Raising a lower bound a few pairs of Majorana operators at a time: 4 electrons in 4 orbitals of maleimide with its C5–O6 bond stretched to 1.35 Å

Maleimide (C₄H₃NO₂, SMILES O=C1C=CC(=O)N1, with its heavy atoms numbered from the left), with its C5–O6 bond stretched from 1.20 to 1.35 Å. We keep 4 electrons in 4 localized RHF/6-31G orbitals, and freeze the other 46. Filled in the mean field: 1 = σ(C5–O6), 2 = p(N). Empty: 3 = π*(C5–O6), 4 = σ*(C5–O6).

Let a_p and b_p remove an up and a down electron from orbital p, and E_pq = a_p†a_q + b_p†b_q. Then H = Σ h_pq E_pq + ½ Σ (pq|rs) (E_pq E_rs − δ_qr E_ps) is defined by these rounded integrals, with h_pq = h_qp and (pq|rs) = (qp|rs) = (rs|pq). Any others are set to zero. That can drop small repulsion integrals, apart from their mean field, which we add to h. With that and the rounding, this H is only a model of the active space. Energies are in millihartree.
h11 = −2405, h22 = −1675, h33 = −1469, h44 = −1226, h14 = −20, h23 = −33
(11|11) = 808, (11|22) = 274, (11|33) = 521, (11|44) = 727, (22|22) = 585, (22|33) = 342, (22|44) = 281, (33|33) = 516, (33|44) = 523, (44|44) = 703
(12|12) = 2, (13|13) = 25, (14|14) = 189, (23|23) = 50, (24|24) = 2, (34|34) = 38
(11|14) = −62, (11|23) = 63, (22|14) = 42, (22|23) = −88, (33|14) = 32, (33|23) = 47, (44|14) = −56, (44|23) = 62
(12|13) = 6, (12|24) = 2, (12|34) = 5, (13|24) = 4, (13|34) = 14, (14|23) = 6, (24|34) = 8

Number the spin orbitals so that c_p = a_p and c_(p+4) = b_p. Take the Majorana operators x_j = c_j† + c_j and w_j = c_j† − c_j, the second without its usual factor of i, to keep everything real. They all anticommute, and x_j† = x_j, w_j† = −w_j, x_j² = 1 and w_j² = −1. The occupation of spin orbital j is (1 − x_j w_j)/2. Then H is the average of this sum and its image under the exchange of up and down, j ↔ j + 4:
−3607 + 587 x1w1 + 13 x1w4 − 13 w1x4 + 512.5 x2w2 − 64.5 x2w3 + 64.5 w2x3 − 118.5 x3w3 − 542 x4w4 + 136 x1w1x2w2 + 28.5 x1w1x2w3 − 28.5 x1w1w2x3 + 248 x1w1x3w3 + 269 x1w1x4w4 + 202 x1w1x5w5 − 31 x1w4x5w5 + 31 w1x4x5w5 + 137 x1w1x6w6 + 31.5 x1w1x6w7 − 31.5 x1w1w6x7 + 260.5 x1w1x7w7 + 363.5 x1w1x8w8 + 20 x1x2w2w4 + x1x2w3w4 − 0.5 x1w2x3w4 − 0.5 x1w2w3x4 + 0.5 x1w2x5w6 + 3 x1w3x5w6 − x1w2w5x6 − 3 w1x3x5w6 + x1w2x6w8 − x1w2w6x8 + 2.5 x1w2x7w8 − 2.5 x1w2w7x8 + 9 x1x3w3w4 + 6.25 x1w3x5w7 − 3 x1w3w5x6 − 12.5 x1w3w5x7 + 2 x1w3x6w8 − 2 x1w3w6x8 + 7 x1w3x7w8 − 7 x1w3w7x8 + 47.25 x1w4x5w8 − 94.5 x1w4w5x8 + 21 x1w4x6w6 + 3 x1w4x6w7 − 3 x1w4w6x7 + 16 x1w4x7w7 − 28 x1w4x8w8 − 20 w1x2w2x4 − 0.5 w1x2x3w4 − 0.5 w1x2w3x4 + 0.5 w1x2w5x6 + 3 w1x3w5x6 − w1x2x6w8 + w1x2w6x8 − 2.5 w1x2x7w8 + 2.5 w1x2w7x8 + w1w2x3x4 − 9 w1x3w3x4 + 6.25 w1x3w5x7 − 2 w1x3x6w8 + 2 w1x3w6x8 − 7 w1x3x7w8 + 7 w1x3w7x8 + 47.25 w1x4w5x8 − 21 w1x4x6w6 − 3 w1x4x6w7 + 3 w1x4w6x7 − 16 w1x4x7w7 + 28 w1x4x8w8 + 146 x2w2x3w3 + 139.5 x2w2x4w4 + 146.25 x2w2x6w6 − 44 x2w3x6w6 + 44 w2x3x6w6 + 171 x2w2x7w7 + 140.5 x2w2x8w8 + 27 x2w3x4w4 + 12.5 x2w3x6w7 − 25 x2w3w6x7 + 23.5 x2w3x7w7 + 31 x2w3x8w8 + 0.5 x2w4x6w8 − x2w4w6x8 + 4 x2w4x7w8 − 4 x2w4w7x8 − 27 w2x3x4w4 + 12.5 w2x3w6x7 − 23.5 w2x3x7w7 − 31 w2x3x8w8 + 0.5 w2x4w6x8 − 4 w2x4x7w8 + 4 w2x4w7x8 + 242.5 x3w3x4w4 + 129 x3w3x7w7 + 261.5 x3w3x8w8 + 9.5 x3w4x7w8 − 19 x3w4w7x8 + 9.5 w3x4w7x8 + 175.75 x4w4x8w8

E₀ is the lowest energy of this finite-basis H for N↑ = 2 up and N↓ = 2 down electrons. ⟨H⟩ is linear in the moments, the expectation values of products of Majorana operators. As H is real, we can take the state to be real. Then products that are minus their own adjoint have moment zero, and so do those that change N↑ by an odd number. We also average the state over the exchange, so that images have the same moment. Minimizing ⟨H⟩ over all values of the moments that meet a chosen set of necessary conditions is a semidefinite program, and gives a lower bound (the moment or sum-of-squares hierarchy, or bootstrap).

The conditions that we impose are:
- Box bounds: every moment is within ±1.
- The square O†O has ⟨O†O⟩ ≥ 0 for every real combination O of the operators in a chosen basis, so that their moment matrix ⟨A†B⟩ is positive semidefinite. The basis can hold 1 and any product of two Majorana operators. The matrix has two blocks: mixed, for those that change N↑ by one, and same-spin, for the others. A moment enters the program when it first appears in H or in a condition, so a larger basis can bring new unknowns. So we test a candidate on the known part of its matrix, leaving out the operators whose products with it are new moments.
- Sum rules: ⟨(2N↑ − 4)P⟩ = ⟨(2N↓ − 4)P⟩ = 0 for every operator P that the basis can hold, where 2N↑ = 4 − x1w1 − x2w2 − x3w3 − x4w4 and 2N↓ = 4 − x5w5 − x6w6 − x7w7 − x8w8.

This H is small enough to diagonalize, so we do that first. To make a trial state, we take the main kets of the exact lowest state, and optimize and round their amplitudes. This trial state, which we don't normalize, gives an upper bound. Its kets give the occupations of the spin orbitals, whose creators stand in that order.
ψ = 100|11001100⟩ − 8|01010101⟩ − 4|10101010⟩ − |01100110⟩
Its energy is U ≈ −5692.704, and its correlation energy, counted from its first ket, is 17.7. By the gap we mean U minus the lower bound, and by a gain or loss a rise or fall of the lower bound. We also use E₀ to judge our progress and decide when to stop.

We start with these operators in the basis:
Block same-spin: all but x1x2, x1x3, x1x4, w1w2, w1w3, w1w4, x2x3, x2x4, w2w3, w2w4, x3x4, w3w4, x5x6, x5x7, x5x8, w5w6, w5w7, w5w8, x6x7, x6x8, w6w7, w6w8, x7x8 and w7w8
The bound is then −5960.2.

At each step we look for single operators or small groups that would rule out the current minimizer, and shortlist them, mainly by cheap estimates that use ψ. We try each candidate by solving again, and keep the one that raises the bound most per operator. Those that we show or work through are picked afterwards: the winner, and a sample that favours large gains and violations. Choices are made before rounding, and ties or very near ties are broken arbitrarily. Gains, losses and computed bounds follow from the rounded gaps, so a very small gain or loss shows as zero. Moments, matrix entries, weights and other diagnostics are each rounded from unrounded values, so they can disagree in the last digits, or show as zero when small. Numbers are computed in floating point unless they are called proved. Proved bounds are rounded outwards, and the windows between them come from the printed numbers, as do percentages. By the minimizer we mean the optimal moments, taken near their analytic centre if they aren't unique.

The dual solution is a certificate: it writes ⟨H⟩ as the bound plus nonnegative terms, such as weighted squares. A term's slack is its value in ψ, so the slacks add up to the gap and show where the bound, or ψ, falls short. In a tight certificate, an operator's square can therefore have a large weight only if the operator nearly annihilates ψ. A certificate's split into squares isn't unique, so squares that we quote in different places can come from different splits. If a square averages to −v at the minimizer, forcing it up to zero should raise the bound by about kv²/2, where k is its stiffness. A new operator often gains more than that, since it allows other squares too. One extra solve gives the stiffness of every square: 1/k = gᵀ(∇²Φ)⁻¹g, where g is the gradient of that average with respect to the independent moments, and Φ = −μ Σ log det is the interior-point solver's barrier, summed over the blocks and scalar inequalities, at the central path's point with μ = gap/200.

Step 1. The gap is 267.5. We try 30 candidates, and show 10.
The off-diagonal moments that lower the minimizer's energy most, relative to ψ, are ⟨x1w4w5x8⟩ = 1.00 (0.16 in ψ; coefficient −94.5 in ⟨H⟩, counting every term with this moment), ⟨x1w4x5w8⟩ = −1.00 (−0.16 in ψ; coefficient 47.25 in ⟨H⟩), ⟨w1x4w5x8⟩ = −1.00 (−0.16 in ψ; coefficient 47.25 in ⟨H⟩) and ⟨x2w3x6w6⟩ = 0.49 (0.00 in ψ; coefficient −44 in ⟨H⟩).
add | lowest eigenvector of the enlarged matrix | eigenvalue −v | eigenvector's square in ψ | k | kv²/2 | gain
x1x3 | 0.6 x1x3 + 0.5 w1x3 − 0.5 x1w3 − 0.3 x5w7 + … | −0.68 | 0.60 | 47 | 11 | 22.3
x1x4 | 0.6 x1x4 − 0.5 x1w4 + 0.5 w1x4 − 0.4 x5w8 + … | −0.68 | 0.44 | 2700 | 624 | 172.5
w1w4 | 0.6 w1w4 + 0.5 x1w4 − 0.5 w1x4 + 0.4 x5w8 + … | −0.68 | 0.44 | 2700 | 624 | 172.5
x2x4 | 0.6 x2x4 − 0.5 x2w4 + 0.5 w2x4 + 0.3 w6x8 + … | −0.68 | 0.62 | 8.2 | 1.9 | 4.4
x5x8 | 0.6 x5x8 − 0.5 x5w8 + 0.5 w5x8 − 0.4 x1w4 + … | −0.68 | 0.44 | 2700 | 624 | 172.5
w5w8 | 0.6 w5w8 + 0.5 x5w8 − 0.5 w5x8 + 0.4 x1w4 + … | −0.68 | 0.44 | 2700 | 624 | 172.5
x6x8 | 0.6 x6x8 − 0.5 x6w8 + 0.5 w6x8 + 0.3 w2x4 + … | −0.68 | 0.62 | 8.2 | 1.9 | 4.4
w7w8 | 0.6 w7w8 + 0.4 x6w8 − 0.3 w2x4 + 0.3 x2w4 + … | −0.10 | 1.0 | 10 | 0.1 | 0.0
x1x5, x1w5, w3x7 | 0.7 x1w5 + 0.5 x1x5 + 0.5 w3x7 | −0.40 | 0.28 | 170 | 14 | 16.2
x1w7, w1w7, x3x5 | 0.7 w1w7 + 0.5 x1w7 + 0.5 x3x5 | −0.40 | 0.28 | 170 | 14 | 16.2
We keep x1x4. To see why x1x4 and x1w4 go together, note that x1x4|11001100⟩ = x1w4|11001100⟩. So this ket of ψ is annihilated by x1x4 − x1w4. Its square averages to 0.025 in ψ, against 1.0 for x1x4 alone. The new certificate has x1x4 in the square of x1x4 − 0.51 x1w4 + 0.5 w1x4 + 0.09 w5x8 + …, with weight 530.

Step 2. The gap is 95.0. We try 26 candidates, and show 11.
Terms with most slack, taking at most one from each block: the square of x1w1 + x5w5 + 0.99 x4w4 − 1.04 + … with weight 43 has 60.
(a) The minimizer has ⟨x2w3x6w7⟩ = −0.87 (−0.08 in ψ; coefficient 12.5 in ⟨H⟩) and ⟨x3w3⟩ = 0.97. For O = x2w3 − 0.7 x2x3 + 0.7 x6w7,
⟨O†O⟩ = 1.98 − 1.4⟨x3w3⟩ + 1.4⟨x2w3x6w7⟩ = 1.98 − 1.36 − 1.22 = −0.60, against 0.47 in ψ.
Adding x2x3 would bring in the new moment ⟨x1x2x3x4⟩, and give the enlarged matrix the lowest eigenvalue −0.68, whose eigenvector's square has stiffness 750, which suggests a gain of 173, except that a gain can't exceed the gap. It gains 63.0.
(b) The minimizer has ⟨x2w2⟩ = −0.97. For O = x2w3 + 0.7 w2w3 + 0.7 x6w7,
⟨O†O⟩ = 1.98 + 1.4⟨x2w2⟩ + 1.4⟨x2w3x6w7⟩ = 1.98 − 1.36 − 1.22 = −0.60, against 0.47 in ψ.
Adding w2w3 would give eigenvalue −0.68 and stiffness 750, so we expect 173, except that a gain can't exceed the gap. It gains 63.0.
Gains from other candidates: x1x2 → 0.4; w1w2 → 0.4; w2w4 → 4.4; w5w6 → 0.4; w5w7 → 21.5; x6x7 → 63.0; w6w8 → 4.4; x1x5, w1x5 and x3w7 → 12.0; x1w7, w1w7 and x3x5 → 12.0.
We keep x2x3. Note that x2x3|11001100⟩ = x2w3|11001100⟩. So this ket of ψ is annihilated by x2x3 − x2w3. Its square averages to 0.007 in ψ, against 1.0 for x2x3 alone. The new certificate has x2x3 in the square of x2x3 − 0.57 x1w1 − 0.52 x2w3 + 0.9 + …, with weight 120.

Step 3. The gap is 32.0. We try 24 candidates.
Terms with most slack: the square of x1w3 − w1x3 + x5w7 − w5x7 + … with weight 3.1 has 25.
Off the diagonal, the energy is lowered most by ⟨x1w3w5x7⟩ = 0.97 (0.02 in ψ; coefficient −12.5 in ⟨H⟩), ⟨x1w3x5w7⟩ = −0.95 (−0.02 in ψ; coefficient 6.25 in ⟨H⟩), ⟨w1x3w5x7⟩ = −0.95 (−0.02 in ψ; coefficient 6.25 in ⟨H⟩) and ⟨x2w3w6x7⟩ = 0.22 (0.08 in ψ; coefficient −25 in ⟨H⟩).
As a check, we then solve for each operator not yet in block same-spin, with these gains: x1x2 → 0.0; x1x3 → 20.0; w1w2 → 0.0; w1w3 → 20.0; w1w4 → 0.0; x2x4 → 2.0; w2w3 → 0.0; w2w4 → 2.0; x3x4 → 0.0; w3w4 → 0.0; x5x6 → 0.0; x5x7 → 20.0; x5x8 → 0.0; w5w6 → 0.0; w5w7 → 20.0; w5w8 → 0.0; x6x7 → 0.0; x6x8 → 2.0; w6w7 → 0.0; w6w8 → 2.0; x7x8 → 0.0; w7w8 → 0.0.
The best of these is also the best of our candidates. We keep x1x3. Note that x1x3|11001100⟩ = −w1x3|11001100⟩. So this ket of ψ is annihilated by x1x3 + w1x3. Its square averages to 0.026 in ψ, against 1.0 for x1x3 alone. The new certificate has x1x3 in the square of x1x3 + 0.85 w1x3 − 0.18 x1w3 − 0.09 x3w4 + …, with weight 61, and its cross terms with x1x3 supply 11 of the coefficient 13 of ⟨x1w4⟩ in ⟨H⟩.

Step 4. The gap is 11.95. We try 22 candidates.
Terms with most slack: the square of x2x3 − 0.66 x1w1 − 0.65 x4w4 + 1.05 + … with weight 110 has 4.3.
Off the diagonal, the energy is lowered most by ⟨x2w3w6x7⟩ = 0.24 (0.08 in ψ; coefficient −25 in ⟨H⟩), ⟨x1w4w5x8⟩ = 0.190 (0.159 in ψ; coefficient −94.5 in ⟨H⟩), ⟨x2w3x6w6⟩ = 0.07 (0.00 in ψ; coefficient −44 in ⟨H⟩) and ⟨w2x3x6w6⟩ = −0.07 (0.00 in ψ; coefficient 44 in ⟨H⟩).
As a check, we then solve for each operator not yet in block same-spin, with these gains: x1x2 → 0.02; w1w2 → 0.02; w1w3 → 0.12; w1w4 → 0.01; x2x4 → 2.00; w2w3 → 0.01; w2w4 → 1.98; x3x4 → 0.01; w3w4 → 0.01; x5x6 → 0.01; x5x7 → 0.00; x5x8 → 0.00; w5w6 → 0.02; w5w7 → 0.11; w5w8 → 0.00; x6x7 → 0.00; x6x8 → 1.76; w6w7 → 0.00; w6w8 → 1.76; x7x8 → 0.01; w7w8 → 0.01.
The best of these is also the best of our candidates. We keep x2x4. Note that x2x4|11001100⟩ = x2w4|11001100⟩. So this ket of ψ is annihilated by x2x4 − x2w4. Its square averages to 0.025 in ψ, against 1.0 for x2x4 alone. The new certificate has x2x4 in the square of x1x3 + 0.8 w1x3 + 0.59 x2x4 − 0.39 x2w4 + …, with weight 16.

Step 5. The gap is 9.95. We try 17 candidates, and show 4.
Gains from some candidates: x1x2 → 0.01; w1w3 → 0.10; x5x6 → 0.01; x1x5, w1x5 and w3w7 → 0.04.
A larger group can help where its members can't. So when progress is slow, we may also add many of a block's operators at once, and repeatedly drop those that the certificate needs least. Of the groups along the way that are small enough for one step (never over 14) and keep over 15% of the gain that the pruning starts with, we take the one that gains most per operator. Blocks that lack fewer than four operators are left out. A dash means that the operators added gain too little to be worth pruning, or that pruning left no such group. In block mixed the pruning starts from only 40 of the missing operators.
block | missing operators | gain from all | group left by pruning | its gain | per operator
same-spin | 20 | 0.22 | – | – | –
mixed | 64 | 9.29 | x2x6, x2w7, w2x6, w2w6, w2w7, x3w7 | 5.81 | 0.97
We keep x2x6, x2w7, w2x6, w2w6, w2w7 and x3w7.

Step 6. The gap is 4.14. We try 30 candidates, and show 9.
Off the diagonal, the energy is lowered most by ⟨w2x3x6w6⟩ = −0.05 (0.00 in ψ; coefficient 44 in ⟨H⟩), ⟨x1w4w5x8⟩ = 0.179 (0.159 in ψ; coefficient −94.5 in ⟨H⟩) and ⟨x2w3x6w6⟩ = 0.04 (0.00 in ψ; coefficient −44 in ⟨H⟩).
The minimizer has ⟨x1w3w5x7⟩ = 0.14 (0.02 in ψ; coefficient −12.5 in ⟨H⟩), ⟨w1x4w5x8⟩ = −0.178 (−0.159 in ψ; coefficient 47.25 in ⟨H⟩) and ⟨x1w1⟩ = −0.984. For O = w1x5 + w1w5 + 0.2 x4x8 + 0.1 x3w7,
⟨O†O⟩ = 2.05 + 2⟨x1w1⟩ − 0.2⟨x1w3w5x7⟩ + 0.4⟨w1x4w5x8⟩ = 2.0500 − 1.9680 − 0.0280 − 0.0712 = −0.0172, against 0.0083 in ψ.
Adding w1x5, w1w5 and x4x8 would bring in 4 new moments, and give eigenvalue −0.0092 and stiffness 17000, so we expect 0.72. They gain 1.14, and separately they gain 0.00, 0.00 and 0.04.
Other candidates:
add | eigenvector | −v | in ψ | k | kv²/2 | gain
x1x2 | 0.5 x1x2 − 0.4 w5x7 − 0.4 x5w7 + 0.4 x1w2 + … | −0.021 | 0.014 | 15 | <0.01 | 0.01
w1w3 | 0.7 w1x3 − 0.5 w1w3 + 0.4 w5x7 + 0.2 x5w7 + … | −0.0056 | 0.017 | 1200 | 0.02 | 0.12
w1w4 | 0.6 w1w4 − 0.4 w1x4 + 0.4 x2x3 + 0.2 w2x3 + … | −0.0022 | 0.00071 | 2000 | <0.01 | 0.13
w2w3 | 0.6 x1x4 + 0.5 w2w3 + 0.4 w1x4 + 0.3 x2x3 + … | −0.0018 | 0.00044 | 5800 | 0.01 | 0.03
x5x6 | 0.5 x5x6 − 0.4 w1x3 − 0.4 x1w3 + 0.4 x5w6 + … | −0.021 | 0.013 | 15 | <0.01 | 0.01
w5w6 | 0.5 w5w6 − 0.4 w1x3 − 0.4 x1w3 + 0.3 x5w6 + … | −0.020 | 0.014 | 15 | <0.01 | 0.01
w5w7 | 0.7 w5x7 − 0.6 w5w7 + 0.4 w1x3 + 0.3 x1w3 + … | −0.0051 | 0.016 | 950 | 0.01 | 0.06
x1x5, w1x5, w4w8 | 0.7 x1x5 + 0.7 w1x5 + 0.1 w4w8 + 0.1 x3w7 + … | −0.0092 | 0.0071 | 17000 | 0.72 | 1.23
We keep x1x5, w1x5 and w4w8. Note that x1x5|11001100⟩ = −w1x5|11001100⟩. So this ket of ψ is annihilated by x1x5 + w1x5. Its square averages to 0.026 in ψ, against 1.0 for x1x5 alone. The new certificate has x1x5 in the square of x1x5 + 0.99 w1x5 + 0.18 w4w8 + 0.002 w2w7 + …, with weight 182, and its cross terms with x1x5 supply 0.67 of the coefficient 3 of ⟨x1w3x5w6⟩ in ⟨H⟩.

Step 7. The gap is 2.906. We try 32 candidates, and show 8.
Terms with most slack: the square of x1x3 − 0.64 x1w3 + 0.37 w1x3 + 0.34 x2x4 + … with weight 32 has 0.8; the square of x1x5 + 0.99 w1x5 + 0.9 w2x6 + 0.46 w2w6 + … with weight 114 has 0.35.
(a) The minimizer has ⟨w1x2w5x6⟩ = 0.28 (0.00 in ψ; coefficient 0.5 in ⟨H⟩) and ⟨x2w2⟩ = −0.992. For O = x2x6 + w2x6 − 0.3 w1w5,
⟨O†O⟩ = 2.09 + 2⟨x2w2⟩ − 0.6⟨w1x2w5x6⟩ = 2.090 − 1.984 − 0.168 = −0.062, against 0.10 in ψ.
Adding w1w5 would bring in the new moments ⟨w1w2w5w6⟩, ⟨w1w3w5w6⟩ and ⟨w1w4w5w8⟩, and give eigenvalue −0.15 and stiffness 1.2, so we expect 0.014. It gains 0.065. The new minimizer satisfies this square mainly by moving ⟨w1x2w5x6⟩ from 0.28 to −0.01.
(b) The minimizer has ⟨w1x3w5x7⟩ = −0.089 (−0.02 in ψ; coefficient 6.25 in ⟨H⟩), ⟨x3w3⟩ = 0.9918, ⟨x1w1x3w3⟩ = −0.971 and ⟨x1w3w5x7⟩ = 0.052. For O = w1x3 − w1w3 + 0.6 w5x7 + 0.5 x5w7,
⟨O†O⟩ = 2.61 − 2⟨x3w3⟩ + 1.2⟨w1x3w5x7⟩ + ⟨x1w3w5x7⟩ + 0.6⟨x1w1x3w3⟩ = 2.6100 − 1.9836 − 0.1068 + 0.0520 − 0.5826 = −0.0110, against 0.022 in ψ.
Adding w1w3 would give eigenvalue −0.016 and stiffness 3100, so we expect 0.40. It gains 0.331.
Gains from other candidates: w2w3 → 0.155; x3x4 → 0.002; x5x6 → 0.012; x6x8 and w6w8 → 0.165; x1w5 → 0.860; x4w8 → 0.072.
We keep x1w5.

Step 8. The gap is 2.046. We try 30 candidates, and show 8.
Terms with most slack: the square of x1x3 − 0.68 x1w3 + 0.33 w1x3 − 0.28 x7w8 + … with weight 35 has 0.8; the square of w2x6 + 0.82 w1x5 + 0.76 x1x5 + 0.55 w2w6 + … with weight 110 has 0.33.
(a) The minimizer has ⟨w1w3x5x7⟩ = −0.05 (0.02 in ψ; coefficient 0 in ⟨H⟩), ⟨w1x3w5x7⟩ = −0.09 (−0.02 in ψ; coefficient 6.25 in ⟨H⟩), ⟨x1w1⟩ = −0.98 and ⟨x3w3⟩ = 0.99. For O = w5x7 − w5w7 + 0.9 x1x3 + 0.9 w1x3,
⟨O†O⟩ = 3.62 − 2⟨x3w3⟩ + 1.8⟨w1x3w5x7⟩ + 1.8⟨w1w3x5x7⟩ + 1.62⟨x1w1⟩ = 3.62 − 1.98 − 0.16 − 0.09 − 1.59 = −0.20, against 0.028 in ψ.
Adding w5w7 would bring in the new moments ⟨x1x4w5w7⟩, ⟨w1w3x6x7⟩ and ⟨w1w3x6x8⟩, and give eigenvalue −0.076 and stiffness 160, so we expect 0.46. It gains 0.353.
(b) The minimizer has ⟨x3w4w7x8⟩ = 0.75 (0.00 in ψ; coefficient −19 in ⟨H⟩). For O = w3x4 − 0.8 x3x4 − 0.6 x7w8,
⟨O†O⟩ = 2 − 1.6⟨x3w3⟩ − 1.2⟨x3w4w7x8⟩ = 2.00 − 1.58 − 0.90 = −0.48, against 0.41 in ψ.
Adding x3x4 would give eigenvalue −0.57 and stiffness 0.049, so we expect 0.008. It gains 0.000. The new minimizer satisfies this square mainly by moving ⟨x3w4w7x8⟩ from 0.75 to −0.01.
Gains from other candidates: w1w3 → 0.234; x5x6 → 0.003; x5x8 and w6w7 → 0.144; x7x8 → 0.000; w3x7 and x4w8 → 0.225; w3w7 → 0.238.
We keep w5w7. The new certificate has w5w7 in the square of w5w7 − 0.91 w5x7 − 0.89 x1x3 − 0.2 w7x8 + …, with weight 7.5, and its cross terms with w5w7 supply −3.1 of the coefficient −13 of ⟨w1x4⟩ in ⟨H⟩.

Step 9. The gap is 1.693. We try 31 candidates, and show 7.
add | eigenvector | −v | in ψ | k | kv²/2 | gain
w1w2 | 0.7 w1w2 + 0.5 x1w2 + 0.3 w1x2 + 0.2 x7w8 + … | −0.12 | 0.38 | 0.13 | 0.001 | 0.005
w1w4 | 0.6 w1w4 + 0.5 x2x3 − 0.4 w1x4 + 0.3 x1w4 + … | −0.0021 | 0.00060 | 1600 | 0.004 | 0.073
x3x4 | 0.6 x3x4 − 0.5 w3x4 − 0.4 x3w4 + 0.3 w7x8 + … | −0.47 | 0.49 | 0.052 | 0.006 | 0.001
w3w4 | 0.6 w3w4 − 0.5 x3w4 − 0.4 w3x4 + 0.3 w7x8 + … | −0.47 | 0.49 | 0.052 | 0.006 | 0.003
w6w8 | 0.6 x6w8 + 0.5 w6w8 + 0.4 x2w4 + 0.4 w2x4 + … | −0.0059 | 0.021 | 100 | 0.002 | 0.005
x2w6 | 0.7 x1x5 + 0.4 x1w5 + 0.3 w1x5 − 0.2 x2w6 + … | −0.00053 | 0.00057 | 160000 | 0.022 | 0.059
x4w8 | 0.6 w2w6 − 0.5 w4w8 + 0.5 x4w8 − 0.4 x2x6 + … | −0.051 | 0.0015 | 24 | 0.031 | 0.022
We keep w1w4.

Step 10. The gap is 1.620. We try 30 candidates, and show 9.
add | eigenvector | −v | in ψ | k | kv²/2 | gain
w1w3 | 0.6 w1x3 − 0.5 w1w3 + 0.4 x2x4 + 0.3 x1x3 + … | −0.0028 | 0.012 | 7100 | 0.028 | 0.056
w2w3 | 0.6 w2w3 + 0.6 x1x4 − 0.3 x1w4 + 0.2 x2w3 + … | −0.0037 | 0.00030 | 4400 | 0.030 | 0.079
x3x4 | 0.6 x3x4 − 0.5 w3x4 − 0.4 x3w4 + 0.3 w7x8 + … | −0.44 | 0.47 | 0.053 | 0.005 | 0.000
w3w4 | 0.6 w3w4 − 0.5 x3w4 − 0.4 w3x4 + 0.3 w7x8 + … | −0.44 | 0.47 | 0.053 | 0.005 | 0.002
x5x7 | 0.5 x5x7 − 0.5 x5w7 + 0.5 w5x7 − 0.5 w5w7 + … | −0.0013 | 0.0087 | 2200 | 0.002 | 0.003
w6w8 | 0.6 x6w8 + 0.5 w6w8 + 0.4 x2w4 + 0.4 w2x4 + … | −0.0062 | 0.016 | 110 | 0.002 | 0.004
x1x8 | 0.7 w2w7 + 0.7 x2w7 − 0.2 x1x8 − 0.03 w2w6 + … | −0.044 | 0.051 | 1.1 | 0.001 | 0.000
x4w8 | 0.5 w2w6 − 0.5 w4w8 + 0.5 x4w8 − 0.4 x2x6 + … | −0.035 | 0.0009 | 30 | 0.018 | 0.014
w4x8 | 0.7 w4x8 − 0.6 w4w8 + 0.4 x3w7 + 0.1 x1w5 + … | −0.24 | 0.19 | 0.20 | 0.006 | 0.013
We keep w2w3. The new certificate has w2w3 in the square of w2x3 + 0.73 x2w3 + 0.72 x2x3 + 0.46 w2w3 + …, with weight 69.

Step 11. The gap is 1.541. We try 51 candidates, and show 4.
Gains from some candidates: x3x4 → 0.000; w3w4 → 0.002; x3x6, x4w5 and w4w5 → 0.098; x3w6 and w3x6 → 0.019.
We again add many operators at once and prune them. In block mixed the pruning starts from only 40 of the missing operators.
block | missing operators | gain from all | group left by pruning | its gain | per operator
same-spin | 17 | 0.128 | w1w3, w2w4, x3x4, w3w4 | 0.107 | 0.027
mixed | 54 | 0.893 | w1w5, w1x8, w1w8, x2w6, x3w6, x3x7, w3x6, w3w7, x4x5, x4x8, w4x5, w4x8 | 0.779 | 0.065
We keep w1w5, w1x8, w1w8, x2w6, x3w6, x3x7, w3x6, w3w7, x4x5, x4x8, w4x5 and w4x8.

Step 12. The gap is 0.762. We try 30 candidates, and show 11.
Terms with most slack: the square of w7x8 − 0.99 x7w8 + 0.97 x2x4 + 0.85 w5x7 + … with weight 3.6 has 0.22; the square of x4x5 − 0.97 w4x5 − 0.75 w1w5 + 0.69 x3w7 + … with weight 59 has 0.09.
The minimizer has ⟨x2w4x7w8⟩ = −0.015 (0.000 in ψ; coefficient 4 in ⟨H⟩), ⟨x4w4⟩ = 0.986, ⟨x2w2x7w7⟩ = −0.9991 and ⟨w2w4w7w8⟩ = −0.002. For O = x2x7 + w2w7 − 0.5 w4x8 + 0.5 w4w8,
⟨O†O⟩ = 2.5 + 2⟨x2w2x7w7⟩ + ⟨x2w4x7w8⟩ + ⟨w2w4w7w8⟩ − 0.5⟨x4w4⟩ = 2.5000 − 1.9982 − 0.0150 − 0.0020 − 0.4930 = −0.0082, against 0.0067 in ψ.
Adding x2x7 would bring in the new moments ⟨x1x3x5x6⟩, ⟨x1x3x6x8⟩ and ⟨x2x4x7x8⟩, and give eigenvalue −0.011 and stiffness 300, so we expect 0.018. It gains 0.065.
Gains from other candidates: x1x2 and w1w2 → 0.017; w1w3 → 0.005; w2w4 → 0.020; x5x7 → 0.004; w5w6 → 0.007; w6w8 → 0.020; x3x6 → 0.039; w3w6 → 0.028; x4w5 → 0.003; x4w8 → 0.024.
We keep x2x7. The new certificate has x2x7 in the square of w2w7 − 0.64 w2x6 − 0.64 w2w6 + 0.47 x2x7 + …, with weight 40, and its cross terms with x2x7 supply 24 of the coefficient 44 of ⟨w2x3x6w6⟩ in ⟨H⟩.

With 30 operators added, the bound is −5693.401 and the gap is 0.697. We stop here to keep the program small.

Gains from completing one block: same-spin → 0.045; mixed → 0.049.
Putting every allowed operator into the basis would leave a gap of 0.567.

To see which of the first 11 choices still matter, we take each out of the final basis in turn:
operators | gain when added | loss if removed now
x1x4 | 172.5 | 0.031
x2x3 | 63.0 | 0.024
x1x3 | 20.0 | 0.002
x2x4 | 2.00 | 0.018
x2x6, x2w7, w2x6, w2w6, w2w7, x3w7 | 5.81 | 5.21
x1x5, w1x5, w4w8 | 1.23 | 1.296
x1w5 | 0.860 | 0.009
w5w7 | 0.353 | 0.009
w1w4 | 0.073 | 0.031
w2w3 | 0.079 | 0.021
w1w5, w1x8, w1w8, x2w6, x3w6, x3x7, w3x6, w3w7, x4x5, x4x8, w4x5, w4x8 | 0.779 | 0.837

A cheaper search takes the candidate with the highest score per operator at each step, without trying the others. Let −v be the lowest eigenvalue that the candidate's block would have at the minimizer, and s the average in ψ of that eigenvector's square. From the same start, each score picks up to 13 operators, and stops sooner if it finds no candidate that fits. These are its picks, and the gap after each:
By the violation v: x1x4 → 95.0; w2w3 → 32.0; x1x3 → 11.94; w2w4 → 9.97; x1x2 → 9.96; x3x4 → 9.96; x2x4 → 9.95; w1w3 → 9.84; w3w4 → 9.75; w1w2 → 9.74; x2x3 → 9.73; w1w4 → 9.73.
By the relative violation v/(v + s): x1x4 → 95.0; x1x3 → 73.5; w2w4 → 69.2; w2w3 → 9.97; x1x2 → 9.96; x3x4 → 9.96; x2x3 → 9.96; w1w3 → 9.85; x2x4 → 9.83; w1w2 → 9.83; w7w8 → 9.82; w3w4 → 9.73; w1w4 → 9.73.
By their product v²/(v + s): x1x4 → 95.0; x1x3 → 73.5; x2x3 → 11.95; x2x4 → 9.95; w1w2 → 9.94; w3w4 → 9.94; w1w3 → 9.85; w2w4 → 9.84; x3x4 → 9.74; x1x2 → 9.73; w2w3 → 9.73; w1w4 → 9.73.
The search above, which also added many operators at once and pruned them, left 2.906 after 13 operators.

The sum-of-squares certificate for the conditions that we chose, rounded to rational numbers and verified in exact arithmetic, proves E₀ ≥ −5693.401. These are some of its main squares:
weight | operator | slack
152 | x1x5 + 0.6 x1w5 + 0.41 w1x5 + 0.11 w1x8 + … | 0.03
115 | w1w5 + 0.61 x1w5 + 0.4 w1x5 − 0.13 x4x5 + … | 0.03
96 | w1w8 − 0.98 w1x8 + 0.23 x4x5 − 0.2 w4x8 + … | 0.06
89 | x3w7 − 0.6 x3x7 − 0.38 w3w7 + 0.15 w2x6 + … | 0.06
88 | w2w7 + 0.79 x2w7 − 0.25 w2x6 − 0.24 w2w6 + … | 0.11
81 | w1x4 − 0.98 w1w4 + 0.47 x5w5 + 0.35 x4w4 + … | 0.09

With the trial state, we have proved −5693.401 ≤ E₀ ≤ −5692.704, a window of 0.697, or 3.9% of ψ's correlation energy. Our earlier diagonalization gave E₀ ≈ −5693.006, so the lower bound is off by 0.395 and the upper by 0.302.